A gap from dropping squares of the density: two C–H σ bonds and one lone pair of methanediol with its C–H6 bond stretched to 1.70 Å

Methanediol (CH₄O₂, SMILES OCO, with its heavy atoms numbered from the left), with its C–H6 bond stretched from 1.10 to 1.70 Å. Bond lengths in Å: C–H5 1.10. We keep 6 electrons in 5 localized RHF/def2-SVP orbitals, and freeze the other 20. Filled in the mean field: 1 = σ(C–H5), 2 = p(O3), 3 = σ(C–H6). Empty: 4 = σ*(C–H6), 5 = σ*(C–H5).
H = Σ h_pq E_pq + ½ Σ (pq|rs) (E_pq E_rs − δ_qr E_ps), where E_pq = a†_p↑ a_q↑ + a†_p↓ a_q↓. It is defined by these rounded integrals, in millihartree, with h_pq = h_qp and (pq|rs) = (qp|rs) = (rs|pq). Any others are small, and are set to zero.
h11 = −2723, h22 = −2376, h33 = −2205, h44 = −1953, h55 = −1802, h12 = 11, h13 = −84, h14 = −25, h15 = −226, h23 = 90, h24 = −3, h34 = −324, h35 = −28, h45 = −18
(11|11) = 724, (11|22) = 291, (11|33) = 350, (11|44) = 385, (11|55) = 644, (22|22) = 745, (22|33) = 258, (22|44) = 291, (22|55) = 289, (33|33) = 531, (33|44) = 512, (33|55) = 347, (44|44) = 534, (44|55) = 385, (55|55) = 628
(12|12) = 1, (13|13) = 15, (14|14) = 21, (15|15) = 154, (23|23) = 3, (24|24) = 15, (25|25) = 1, (34|34) = 159, (35|35) = 15, (45|45) = 20
(11|12) = 1, (11|13) = −5, (11|14) = −7, (11|15) = 17, (11|23) = −15, (11|24) = −15, (11|25) = −1, (11|34) = 114, (11|35) = 30, (11|45) = 6, (22|12) = −2, (22|13) = −3, (22|14) = −7, (22|15) = 40, (22|23) = −9, (22|24) = 67, (22|25) = 5, (22|34) = 58, (22|35) = −7, (22|45) = −15, (33|12) = −3, (33|13) = 25, (33|14) = 27, (33|15) = 68, (33|23) = 3, (33|24) = −28, (33|25) = −2, (33|34) = −2, (33|35) = −2, (33|45) = 7, (44|12) = −3, (44|13) = 20, (44|14) = 21, (44|15) = 89, (44|23) = −1, (44|24) = −26, (44|25) = −1, (44|34) = 23, (44|35) = −4, (44|45) = −1, (55|12) = 1, (55|13) = −6, (55|14) = −7, (55|15) = 4, (55|23) = −15, (55|24) = −14, (55|25) = −1, (55|34) = 115, (55|35) = 23
(12|13) = −2, (12|14) = −3, (12|15) = −1, (12|25) = 1, (12|35) = −1, (12|45) = −2, (13|14) = 17, (13|15) = 15, (13|24) = −1, (13|25) = −1, (13|34) = 8, (13|35) = 8, (13|45) = 12, (14|15) = 9, (14|23) = 1, (14|24) = −2, (14|25) = −2, (14|34) = 2, (14|35) = 10, (14|45) = 16, (15|23) = −5, (15|24) = −6, (15|25) = 1, (15|34) = 44, (15|35) = −11, (15|45) = −9, (23|34) = −18, (23|45) = 2, (24|25) = 1, (24|34) = 5, (24|45) = −1, (25|35) = −1, (25|45) = −2, (34|35) = 5, (34|45) = −9, (35|45) = 15

The aim is a proved window on the lowest singlet level, with a gap that comes from an operator below H whose levels can be written down. The exact low levels and their states were computed first, by diagonalization. No proof relies on them, but they were used to pose the problem, and help to choose where to start, which bounds to try or keep and when to stop. A ket such as |2u2d0⟩ is the normalized, spin-adapted configuration with those occupations n1, n2, …, where u and d are single electrons that raise and lower the running spin by ½ (Condon–Shortley phases, creators in orbital order). Numbers are shown rounded, so 0.00 need not be exactly zero, and bounds are rounded outwards. Any number whose inputs aren't all shown comes from unrounded values, and a list of the lowest or largest may stop within a tie.

Setting up
E₁ ≤ E₂ ≤ … are the levels of H on the 50 singlet configurations of 6 electrons.
Measure energies from ⟨22200|H|22200⟩ = 2h11 + 2h22 + 2h33 + (11|11) + (22|22) + (33|33) + 4(11|22) + 4(11|33) + 4(22|33) − 2(12|12) − 2(13|13) − 2(23|23) = −2·2723 − 2·2376 − 2·2205 + 724 + 745 + 531 + 4·291 + 4·350 + 4·258 − 2 − 2·15 − 2·3 = −9050. The mean field of |22200⟩, F_pq = h_pq + Σ_r n_r [(pq|rr) − ½(pr|rq)], has F11 = −733, F22 = −537, F33 = −476, F44 = 228, F55 = 588, F13 = −70, F23 = 56 and F45 = −37, with the rest at most 4 in size.
The lowest diagonal energies:
  |22200⟩ at 0
  ⟨2u2d0|H|2u2d0⟩ = F44 − F22 − (22|44) + 2(24|24) = 228 + 537 − 291 + 2·15 = 504 (p(O3) → σ*(C–H6))
  ⟨22ud0|H|22ud0⟩ = F44 − F33 − (33|44) + 2(34|34) = 228 + 476 − 512 + 2·159 = 510 (σ(C–H6) → σ*(C–H6))
  |u22d0⟩ at 618, |22020⟩ at 743

A trial state for E₁
Let ψ be the normalized lowest state in a trial space of selected configurations, with the mean μ (an upper bound), the residual r = (H − μ)ψ and the variance σ² = |r|². Select |22200⟩. Then μ = 0.0 and σ² = 56900. Adding a configuration f, with residual r and Δ = H_ff − μ, should lower μ by the second-order gain √(Δ²/4 + r²) − Δ/2 ≈ r²/Δ. Each addition cancels its share of σ², but brings new residuals.
Candidates to add:
  |22020⟩ (σ(C–H6)² → σ*(C–H6)²): r = 159, Δ = 743, gain 33, share 44%
  |u2udd⟩: r = 58.9, Δ = 1360.5, gain 2.5, share 6%
  |u2dud⟩: r = −54, Δ = 1081.5, gain 2.7, share 5%
  |02202⟩ (σ(C–H5)² → σ*(C–H5)²): r = 154, Δ = 1726, gain 14, share 42%
Add |22020⟩ and |02202⟩, the best two of these for μ. Then μ = −45.45 and σ² = 8120. If the first level is E and the second is at least β > μ, then ⟨(H − E)(H − β)⟩ ≥ 0 gives Temple's bound E ≥ μ − σ²/(β − μ), whose last term is the loss.

Dropping every square
For any occupations ν, put ρ_pp = n_p − ν_p and, for p < q, ρ_pq = E_pq + E_qp. With a and b running over these pairs, H = c + Σ u_a ρ_a + W, where W = ½ Σ (a|b) ρ_a ρ_b and u_pq = h_pq + Σ_r [ν_r (pq|rr) − ½(pr|rq)]. Any part of W with a positive definite matrix is a sum of squares and can be dropped, as in Onsager's argument.
Take ν from |22200⟩, so that u_pq = F_pq + ½ Σ_r (ν_r − 1)(pr|rq):
  u11 = −733 + ½(724 + 1 + 15 − 21 − 154) = −450.5
  u22 = −537 + ½(1 + 745 + 3 − 15 − 1) = −170.5
  u33 = −476 + ½(15 + 3 + 531 − 159 − 15) = −288.5
  u44 = 228 + ½(21 + 15 + 159 − 534 − 20) = 48.5
  u55 = 588 + ½(154 + 1 + 15 − 20 − 628) = 349
  u24 = −1 + ½(−3 + 67 − 18 + 26 + 2) = 36
  u12 = 4, u13 = −55.5, u14 = −5.5, u15 = 1, u23 = 50, u25 = 3, u34 = −10.5, u35 = 0.5, u45 = −29
There W has the mean ½ Σ (pq|pq)⟨ρ_pq²⟩ = 21 + 154 + 15 + 1 + 159 + 15 = 365, so c = −365. The rounded matrix (a|b) is positive definite, by an exact check, once 0.5 is added to each (pq|pq) with p < q. As ρ_pq² ≤ 4, this shows that W ≥ −½·0.5·4·10 = −10. That leaves the one-electron operator 1444 + Σ u_pq E_pq. Rotating the orbitals to diagonalize u turns its diagonal into −469.1, −155.8, −290.6, 51.7 and 351.8. The lowest fillings in this sector:
  22200, one singlet: 1444 − 2·469.1 − 2·155.8 − 2·290.55 = −386.9
  21210, one singlet: −386.9 + 155.8 + 51.65 = −179.45
  22110, one singlet: −386.9 + 290.55 + 51.65 = −44.7
So E₁ ≥ −387 and E₂ ≥ −180. With β = −180, which isn't above μ, there's no bound yet.

Keeping squares within bonds
To keep more, split the orbitals into pieces, and keep back from W some squares within single pieces. Borrow ½ε ρ_pq² for each pair across pieces, with ε the least whole number that makes the rest positive definite given Σ ρ_pp = 0. For such a pair u ρ_pq − ½ε ρ_pq² ≥ −(|u| + ε) m, where m can be n_p + n_q, 2 or 4 − n_p − n_q, and we take these for ν_p + ν_q below, at and above 2. What remains is a sum of independent pieces, whose levels add.
The pieces are (1,5), (3,4) and orbital 2. With nothing kept, ε = 1 and level 2 is β = −331, with three electrons in (3,4) and one electron in orbital 2. Each round scans a grid of multiples for each square, and a grid of changes to all of them at once. Each row is the best of one scan.
Changing these multiples of squares, with any others as they were (a negative one is borrowed):
  35ρ15²: ε = 1, β = −264
  20(ρ34 + 0.1(ρ44 − ρ33))²: ε = 1, β = −310
  −100(ρ11 + ρ55)²: ε = 1, β = −331
  25(ρ33 + ρ44)²: ε = 1, β = −306
  50ρ22²: ε = 1, β = −281
  15ρ15², 15(ρ34 + 0.1(ρ44 − ρ33))², 25(ρ11 + ρ55)², 25(ρ33 + ρ44)² and 25ρ22²: ε = 2, β = −247
Keep 15ρ15², 15(ρ34 + 0.1(ρ44 − ρ33))², 25(ρ11 + ρ55)², 25(ρ33 + ρ44)² and 25ρ22². Level 2 then has three electrons in (3,4) and one electron in orbital 2.
Changing these multiples of squares:
  20ρ15²: ε = 2, β = −237
  10(ρ34 + 0.1(ρ44 − ρ33))²: ε = 2, β = −252
  −100(ρ11 + ρ55)²: ε = 2, β = −247
  10(ρ33 + ρ44)²: ε = 1, β = −251
  75ρ22²: ε = 5, β = −230
  20ρ15², 20(ρ34 + 0.1(ρ44 − ρ33))², 0(ρ11 + ρ55)², 0(ρ33 + ρ44)² and 0ρ22²: ε = 1, β = −271
Keep 75ρ22². Level 2 then has three electrons in (3,4) and one electron in orbital 2.
Changing these multiples of squares:
  20ρ15²: ε = 5, β = −220
  10(ρ34 + 0.1(ρ44 − ρ33))²: ε = 4, β = −226
  −100(ρ11 + ρ55)²: ε = 4, β = −219
  10(ρ33 + ρ44)²: ε = 3, β = −223
  50ρ22²: ε = 3, β = −233
  25ρ15², 25(ρ34 + 0.1(ρ44 − ρ33))², 0(ρ11 + ρ55)², 0(ρ33 + ρ44)² and 50ρ22²: ε = 3, β = −229
Keep −100(ρ11 + ρ55)². Level 2 then has three electrons in (3,4) and one electron in orbital 2.
Changing these multiples of squares:
  35ρ15²: ε = 4, β = −181
  30(ρ34 + 0.1(ρ44 − ρ33))²: ε = 4, β = −203
  −75(ρ11 + ρ55)²: ε = 4, β = −219
  10(ρ33 + ρ44)²: ε = 3, β = −223
  100ρ22²: ε = 6, β = −228
  30ρ15² and 30(ρ34 + 0.1(ρ44 − ρ33))²: ε = 5, β = −186
Keep 35ρ15². Level 2 then has three electrons in (3,4) and one electron in orbital 2.
Keeping 35ρ15² + 15(ρ34 + 0.1(ρ44 − ρ33))² − 100(ρ11 + ρ55)² + 25(ρ33 + ρ44)² + 75ρ22², an exact check allows ε = 4. The pairs across pieces take c to −487 and the u_pp to −383, −108.5, −175, 15.5 and 316. Each piece's levels, for 0, 1, 2, … electrons:
  (1,5): 366; 318, 1017; singlets 67, 839, 1471 and triplet 699; 251, 950; 232
  (3,4): 451; 215, 407; singlets 27, 252, 416 and triplet 191; 56, 247; 132
  orbital 2: 517; 183.5; 0
The lowest sums that can be a singlet:
  nothing excited: −487 + 66.5 + 27.2 + 0 = −393.3
  three electrons in (3,4) and one electron in orbital 2: −487 + 66.5 + 55.5 + 183.5 = −181.5
  the second singlet of (3,4): −487 + 66.5 + 251.5 + 0 = −169.0
So E₁ ≥ −394 and E₂ ≥ −182. With β = −182, which isn't above μ, there's no bound yet.

Keeping the Coulomb terms
For a diagonal bound, keep back C = ½κ Σ (pp|qq) ρ_pp ρ_qq − ½η Σ ρ_pp² from W, and borrow ½ε ρ_pq² for each p < q, with ε large enough that the rest is positive definite given Σ ρ_pp = 0. Since ρ_pq is at most m = 2 − |n_p + n_q − 2| in size, H is at least the diagonal B = c + Σ u_pp ρ_pp + C − Σ |u_pq| m − ½ε Σ m². Scan 21 pairs of κ and η. With β for level 2 of B, these rows have the best pair and some others:
  κ = 0 and η = 0: ε = 0.5, β = −327.5
  κ = 0.5 and η = 0: ε = 14.5, β = −354
  κ = 0.8 and η = 0: ε = 146, β = −1675
  κ = 1 and η = 5: ε = 3625, β = −50230
  κ = 1 and η = 10: ε = 1758, β = −24102
  κ = 1 and η = 20: ε = 825, β = −11060
  κ = 1 and η = 40: ε = 359.5, β = −4583
With κ = 0 and η = 0, an exact check allows ε = 0.5, and B is lowest in this sector for these occupations:
  22200, one singlet: −365 + 0 + 0 − 113 − 6 = −484
  21210, one singlet: −365 + 219 + 0 − 177 − 4.5 = −327.5
  22110, one singlet: −365 + 337 + 0 − 205.5 − 4.5 = −238
So E₁ ≥ −484 and E₂ ≥ −328. With β = −328, which isn't above μ, there's no bound yet.

Giving the squares back to the lowest configurations
On |22200⟩, |2u2d0⟩, |22ud0⟩, |20220⟩, |2ud20⟩, |u22d0⟩ and |2u20d⟩, B is −484, −327.5, −238, −174, −83, −24.5 and −8.5, whereas H_ff is 0, 504, 510, 1675, 832, 618 and 838. On the rest, B ≥ 4. Of six such sets of lowest configurations that were tried, this one best combines a wide gap with a small matrix.
Let i and j run over a model space, and on the span of the other configurations let H be at least a diagonal matrix with entries b_f > e. Completing the square in their amplitudes folds them into the effective Hamiltonian M_ij = H_ij − Σ_f H_if H_fj/(b_f − e) (Löwdin's partitioning). As H − e has no more negative eigenvalues than M − e, and M falls as e rises, level k is at least the lesser of e and M's k-th eigenvalue.
Fold into |22200⟩, |2u2d0⟩, |22ud0⟩, |20220⟩, |2ud20⟩, |u22d0⟩ and |2u20d⟩, with b_f = B_f and e = 0. This e is a round value near the best one, which was found numerically. The largest terms:
  |22u0d⟩: couplings 1.4, −2, −34, 0, 1, 8, −43; H_ff = 747, b_f − e = 35
  |22020⟩: couplings 159, 25, 37, 3, 65, −11, 0; H_ff = 743, b_f − e = 5
  |2udud⟩: couplings 0, 3.5, 0, 4, −38, −1.4, −52; H_ff = 1151, b_f − e = 160.5
  |2u02d⟩: couplings 0, −5, 0, 0, 11, 0, 159; H_ff = 1598, b_f − e = 565.5
  |202ud⟩: couplings 1.4, −7, 0, −9.9, 4, −1, −84; H_ff = 1896, b_f − e = 146.5
  |u220d⟩: couplings −2.8, −10, 76, 0, 0, −25, −3; H_ff = 985, b_f − e = 237.5
  |u2d20⟩: couplings −2.8, 1, 14, 0, −3, 107, 0; H_ff = 950, b_f − e = 220
Then:
  M11 = 0 − 159²/5 − 154²/956 − 59²/467.5 − … = −5097
  M22 = 504 − 25²/5 − 154²/1161.5 − 28²/130.5 − … = 330
  M33 = 510 − 37²/5 − 34²/35 − 76²/237.5 − … = 152
  M44 = 1675 − 115²/596.5 − 154²/1364 − 3²/5 − … = 1629
  M15 = −7 − 159·65/5 − 6.9·54/373 − 59·7.3/467.5 + … = −2079
M's lower triangle:
  |22200⟩: −5097.3
  |2u2d0⟩: −810, 330
  |22ud0⟩: −1168, −231, 152
  |20220⟩: −81, −146, −22, 1629
  |2ud20⟩: −2079, −275, −496, 45, −66
  |u22d0⟩: 363, 53, 150, 7, 145, 516
  |2u20d⟩: 2, −21, −43, −6, −2, 7, 646
Its lowest eigenvalues are −6248, 334, 449, 571 and 653. So E₂ ≥ 0. With β = 0, E₁ ≥ −45.45 − 8120/45.45 = −225.

Improving the trial state for E₁
Candidates to add:
  |220ud⟩: r = 0.20·66 + 0.977·7.1 = 20, Δ = 1205, gain 0.33, share 5%
  |2ud20⟩: r = −0.197·65 − 0.977·7.1 = −19.7, Δ = 877, gain 0.44, share 5%
  |u2udd⟩ (σ(C–H5) σ(C–H6) → σ*(C–H6) σ*(C–H5)): r = 0.977·59 − 0.20·76 − 0.085·76 = 36, Δ = 1406, gain 0.92, share 16%
  |u2dud⟩: r = −0.977·54 + 0.20·20 + 0.085·20 = −47, Δ = 1127, gain 2.0, share 27%
  |u2d02⟩: r = 0.977·15.6 + 0.085·93 = 23, Δ = 1610, gain 0.33, share 7%
  |02220⟩: r = 0.977·21 − 0.20·15 − 0.085·20 = 16, Δ = 1727, gain 0.15, share 3%
  |022ud⟩: r = 0.977·12.7 + 0.085·56.6 = 17.2, Δ = 1573, gain 0.19, share 4%
  |02022⟩ (σ(C–H5)² σ(C–H6)² → σ*(C–H6)² σ*(C–H5)²): r = −0.197·154 − 0.0849·159 = −43.8, Δ = 2528, gain 0.76, share 24%
Add all but |220ud⟩ and |022ud⟩, the best six of these for the window. Then μ = −49.7 and σ² = 1490. So E₁ ≥ −49.67 − 1486/49.7 = −79.6. Choosing by gain gives μ = −49.7, σ² = 1512, E₁ ≥ −80.2. From here, aim for a window of at most 2 on E₁.
The largest |r| are 16 on |220ud⟩, 16 on |20220⟩ and 15 on |022ud⟩. Totals above each cut:
  above 10: six configurations, gain 0.76, share 75%
  above 5: 13 configurations, gain 1.1, share 94%
  above 3: 17 configurations, gain 1.1, share 98%
  above 1: 24 configurations, gain 1.1, share 99.8%
This step's goal is to bring the window on E₁ below 1.8. Of the cuts on |r| that were tried (10, 5 and 3), take the highest that meets the goal. Add all above 3, which takes the trial space from nine to 26 configurations. Then μ = −50.74 and σ² = 48.9. So E₁ ≥ −50.74 − 48.9/50.7 = −51.71.

Result
So E₁ lies in [−51.71, −50.74], a window of 0.97. Diagonalization gives E₁ = −50.769 and E₂ = 414 (computed).
Temple's loss with each β, for the states with σ² = 8120 and 48.9:
  no squares kept, β = −180: no bound
  squares within bonds, β = −182: no bound
  Coulomb terms, β = −328: no bound
  folding, β = 0: 180 and 0.96
  the exact E₂, β = 414: 18 and 0.11

A second case: one C–H σ bond and one C–O σ bond of methanediol with its C–O3–H7 angle at 180°

Methanediol (CH₄O₂, SMILES OCO, with its heavy atoms numbered from the left), with its C–O3–H7 angle set to 180°. Bond lengths in Å: C–O3 1.39; C–H5 1.10. We keep 4 electrons in 4 localized RHF/6-31G orbitals, and freeze the other 22. Filled in the mean field: 1 = σ(C–O3), 2 = σ(C–H5). Empty: 3 = σ*(C–O3), 4 = σ*(C–H5).
Now H has these integrals:
h11 = −2299, h22 = −2142, h33 = −1423, h44 = −1244, h12 = −142, h13 = −58, h14 = −37, h23 = −71, h24 = −156, h34 = −46
(11|11) = 714, (11|22) = 369, (11|33) = 637, (11|44) = 372, (22|22) = 706, (22|33) = 459, (22|44) = 639, (33|33) = 674, (33|44) = 461, (44|44) = 627
(12|12) = 11, (13|13) = 155, (14|14) = 11, (23|23) = 28, (24|24) = 160, (34|34) = 27
(11|12) = 17, (11|13) = −90, (11|14) = −5, (11|23) = 37, (11|24) = 78, (11|34) = 24, (22|12) = 17, (22|13) = 82, (22|14) = 27, (22|23) = 6, (22|24) = 8, (22|34) = 15, (33|12) = 18, (33|13) = −1, (33|14) = −1, (33|23) = 24, (33|24) = 116, (33|34) = 11, (44|12) = 12, (44|13) = 81, (44|14) = 21, (44|23) = 2, (44|24) = −3, (44|34) = 9
(12|13) = 10, (12|14) = 9, (12|23) = 15, (12|24) = 11, (12|34) = 13, (13|14) = 11, (13|23) = −3, (13|24) = 36, (13|34) = −9, (14|23) = 12, (14|24) = −3, (14|34) = 14, (23|24) = 7, (23|34) = 23, (24|34) = −6

The aim is a proved window on the lowest singlet level, with a gap that comes from an operator below H whose levels can be written down. Again the exact levels and states were used to pose the problem, and help to choose where to start, which bounds to try or keep and when to stop.

Setting up
E₁ ≤ E₂ ≤ … are the levels of H on the 20 singlet configurations of 4 electrons.
Measure energies from ⟨2200|H|2200⟩ = 2h11 + 2h22 + (11|11) + (22|22) + 4(11|22) − 2(12|12) = −2·2299 − 2·2142 + 714 + 706 + 4·369 − 2·11 = −6008. The mean field of |2200⟩ has F11 = −858, F22 = −709, F33 = 586, F44 = 607, F12 = −108 and F34 = 14, with the rest at most 1 in size.
The lowest diagonal energies:
  |2200⟩ at 0
  ⟨2ud0|H|2ud0⟩ = F33 − F22 − (22|33) + 2(23|23) = 586 + 709 − 459 + 2·28 = 892 (σ(C–H5) → σ*(C–O3))
  ⟨2u0d|H|2u0d⟩ = F44 − F22 − (22|44) + 2(24|24) = 607 + 709 − 639 + 2·160 = 997 (σ(C–H5) → σ*(C–H5))
  |u20d⟩ at 1115, |u2d0⟩ at 1117, |udud⟩ at 1698

A trial state for E₁
Select |2200⟩. Then μ = 0.0 and σ² = 54900.
Candidates to add:
  |2002⟩ (σ(C–H5)² → σ*(C–H5)²): r = 160, Δ = 1729, gain 15, share 47%
  |uudd⟩: r = −41.57, Δ = 1976, gain 0.87, share 3%
  |udud⟩: r = −48, Δ = 1698, gain 1.4, share 4%
  |0220⟩ (σ(C–O3)² → σ*(C–O3)²): r = 155, Δ = 2038, gain 12, share 44%
Add |2002⟩ and |0220⟩, the best two of these for μ. Then μ = −26.2 and σ² = 5380.

Dropping every square
Take ν from |2200⟩, so that u_pq = F_pq + ½ Σ_r (ν_r − 1)(pr|rq):
  u11 = −858 + ½(714 + 11 − 155 − 11) = −578.5
  u22 = −709 + ½(11 + 706 − 28 − 160) = −444.5
  u33 = 586 + ½(155 + 28 − 674 − 27) = 327
  u44 = 607 + ½(11 + 160 − 27 − 627) = 365.5
  u13 = 1 + ½(−90 + 15 + 1 − 14) = −43
  u12 = −88, u14 = −2, u23 = −2, u24 = −2.5, u34 = 13
There W has the mean ½ Σ (pq|pq)⟨ρ_pq²⟩ = 155 + 11 + 28 + 160 = 354, so c = −354. The matrix (a|b) is positive definite, by an exact check, so W ≥ 0. That leaves the one-electron operator 1692 + Σ u_pq E_pq. Rotating the orbitals to diagonalize u turns its diagonal into −623.7, −401.3, 324.8 and 369.7. The lowest fillings in this sector:
  2200, one singlet: 1692 − 2·623.75 − 2·401.3 = −358.1
  2110, one singlet: −358.1 + 401.3 + 324.8 = 368.0
  2101, one singlet: −358.1 + 401.3 + 369.7 = 412.9
So E₁ ≥ −359 and E₂ ≥ 368. With β = 368, E₁ ≥ −26.2 − 5380/394 = −39.9.

Keeping squares within bonds
The pieces are (1,3) and (2,4). With nothing kept, ε = 0 and level 2 is β = 306, with three electrons in (1,3) and one electron in (2,4).
Changing these multiples of squares:
  30(ρ13 + 0.3(ρ33 − ρ11))²: ε = 0, β = 341
  35ρ24²: ε = 0, β = 341
  50(ρ11 + ρ33)²: ε = 0, β = 342
  10(ρ13 + 0.3(ρ33 − ρ11))², 10ρ24² and 50(ρ11 + ρ33)²: ε = 1, β = 372
Keep 10(ρ13 + 0.3(ρ33 − ρ11))², 10ρ24² and 50(ρ11 + ρ33)². Level 2 then has three electrons in (1,3) and one electron in (2,4).
Changing these multiples of squares:
  15(ρ13 + 0.3(ρ33 − ρ11))²: ε = 1, β = 378
  15ρ24²: ε = 1, β = 377
  25(ρ11 + ρ33)²: ε = 0, β = 353
  20(ρ13 + 0.3(ρ33 − ρ11))², 20ρ24² and 25(ρ11 + ρ33)²: ε = 0, β = 375
Keep 15(ρ13 + 0.3(ρ33 − ρ11))². Level 2 then has three electrons in (1,3) and one electron in (2,4). Another round finds nothing worth keeping.
Keeping 15(ρ13 + 0.3(ρ33 − ρ11))² + 10ρ24² + 50(ρ11 + ρ33)², an exact check allows ε = 1. The pairs across pieces take c to −366 and the u_pp to −489.5, −355.5, 313 and 351.5. Each piece's levels, for 0, 1, 2, … electrons:
  (1,3): 1184; 555, 1370; singlets 27, 870, 1658 and triplet 808; 379, 1193; 831
  (2,4): 711; 365, 1073; singlets 20, 747, 1434 and triplet 707; 361, 1069; 703
The lowest sums that can be a singlet:
  nothing excited: −366 + 26.75 + 19.7 = −319.55
  three electrons in (1,3) and one electron in (2,4): −366 + 378.6 + 365.5 = 378.1
  the second singlet of (2,4): −366 + 26.7 + 747 = 407.7
So E₁ ≥ −320 and E₂ ≥ 378. With β = 378, E₁ ≥ −26.2 − 5380/404 = −39.6.

Keeping the Coulomb terms
Scan 21 pairs of κ and η. With β for level 2 of B, these rows have the best pair and some others:
  κ = 0 and η = 0: ε = 0, β = 260
  κ = 0.5 and η = 0: ε = 14.5, β = 187
  κ = 0.8 and η = 0: ε = 251, β = −1885
  κ = 1 and η = 5: ε = 5478, β = −64602
  κ = 1 and η = 10: ε = 2677.5, β = −31006
  κ = 1 and η = 20: ε = 1277, β = −14220
  κ = 1 and η = 40: ε = 577.5, β = −5866
With κ = 0 and η = 0, an exact check allows ε = 0, and B is lowest in this sector for these occupations:
  2200, one singlet: −354 + 0 + 0 − 99 + 0 = −453
  2101, one singlet: −354 + 810 + 0 − 196 + 0 = 260
  2110, one singlet: −354 + 771.5 + 0 − 154.5 + 0 = 263
So E₁ ≥ −453 and E₂ ≥ 260. With β = 260, E₁ ≥ −26.2 − 5380/286 = −45.1.

Giving the squares back to the lowest configurations
On |2200⟩, |2u0d⟩, |2ud0⟩, |u2d0⟩ and |u20d⟩, B is −453, 260, 263, 355.5 and 435.5, whereas H_ff is 0, 997, 892, 1117 and 1115. On the rest, B ≥ 972. Of six such sets of lowest configurations that were tried, this one best combines a wide gap with a small matrix.
Fold into |2200⟩, |2u0d⟩, |2ud0⟩, |u2d0⟩ and |u20d⟩, with b_f = B_f and e = 745. This e is a round value near the best one, which was found numerically. The largest terms:
  |20ud⟩: couplings 9.9, −11, 130, −11, −15; H_ff = 1797, b_f − e = 231
  |2002⟩: couplings 160, −17, −8.5, 0, −16; H_ff = 1729, b_f − e = 228
  |ud20⟩: couplings 4.2, 9, 97, 24, −23; H_ff = 1784, b_f − e = 326.5
  |u0d2⟩: couplings 0, 60, 3, 160, −7; H_ff = 2845, b_f − e = 1230.5
  |0220⟩: couplings 155, 0, −14, 127, −13; H_ff = 2038, b_f − e = 419
  |02ud⟩: couplings 16, −10, −9, −4, 186; H_ff = 2259, b_f − e = 499
Then:
  M11 = 0 − 160²/228 − 155²/419 − 48²/315.5 − … = −187
  M22 = 997 − 155²/1326 − 33²/234 − 60²/1230.5 − … = 968
  M33 = 892 − 130²/231 − 97²/326.5 − 33²/315.5 − … = 782
  M44 = 1117 − 127²/419 − 160²/1230.5 − 36²/315.5 − … = 1043
  M14 = 1 − 155·127/419 − 48·36/315.5 − 42·28/315.5 + … = −52
M's lower triangle:
  |2200⟩: −187
  |2u0d⟩: 7, 968
  |2ud0⟩: 4, 14, 782
  |u2d0⟩: −52, 46, 93, 1043
  |u20d⟩: 13, 89.4, 28, 18.6, 1011.6
Its eigenvalues are −189, 751, 896, 1031 and 1129. So E₂ ≥ 745. With β = 745, E₁ ≥ −26.224 − 5380/771 = −33.3.

Improving the trial state for E₁
Candidates to add:
  |2020⟩ (σ(C–H5)² → σ*(C–O3)²): r = 0.993·28 − 0.091·27 − 0.075·11 = 24.5, Δ = 2216, gain 0.27, share 11%
  |uudd⟩ (σ(C–O3) σ(C–H5) → σ*(C–O3) σ*(C–H5)): r = −0.993·42 + 0.091·62 + 0.075·62 = −31, Δ = 2002, gain 0.48, share 18%
  |udud⟩: r = −0.993·48 + 0.091·10 + 0.075·10 = −46, Δ = 1724, gain 1.2, share 39%
  |ud02⟩: r = 0.091·139 + 0.993·4.2 = 16.8, Δ = 1963, gain 0.14, share 5%
  |02ud⟩: r = 0.993·15.56 + 0.075·17 = 16.7, Δ = 2285, gain 0.12, share 5%
  |0022⟩ (σ(C–O3)² σ(C–H5)² → σ*(C–O3)² σ*(C–H5)²): r = −0.091·155 − 0.075·160 = −26, Δ = 3791, gain 0.18, share 13%
Add all but |ud02⟩ and |02ud⟩, the best four of these for the window. Then μ = −28.25 and σ² = 975. So E₁ ≥ −28.247 − 975/773 = −29.51. From here, aim for a window of at most 1 on E₁.
The largest |r| are 17 on |ud02⟩, 14 on |ud20⟩ and 13 on |02ud⟩. Add all above 10, which takes the trial space from seven to 10 configurations. Then μ = −28.58 and σ² = 358. So E₁ ≥ −28.576 − 358/774 = −29.04.

Result
So E₁ lies in [−29.04, −28.57], a window of 0.47. Diagonalization gives E₁ = −28.757 and E₂ = 829 (computed).
Temple's loss with each β, for the states with σ² = 5380 and 358:
  no squares kept, β = 368: 14 and 0.90
  squares within bonds, β = 378: 13 and 0.88
  Coulomb terms, β = 260: 19 and 1.2
  folding, β = 745: 7.0 and 0.46
  the exact E₂, β = 829: 6.3 and 0.42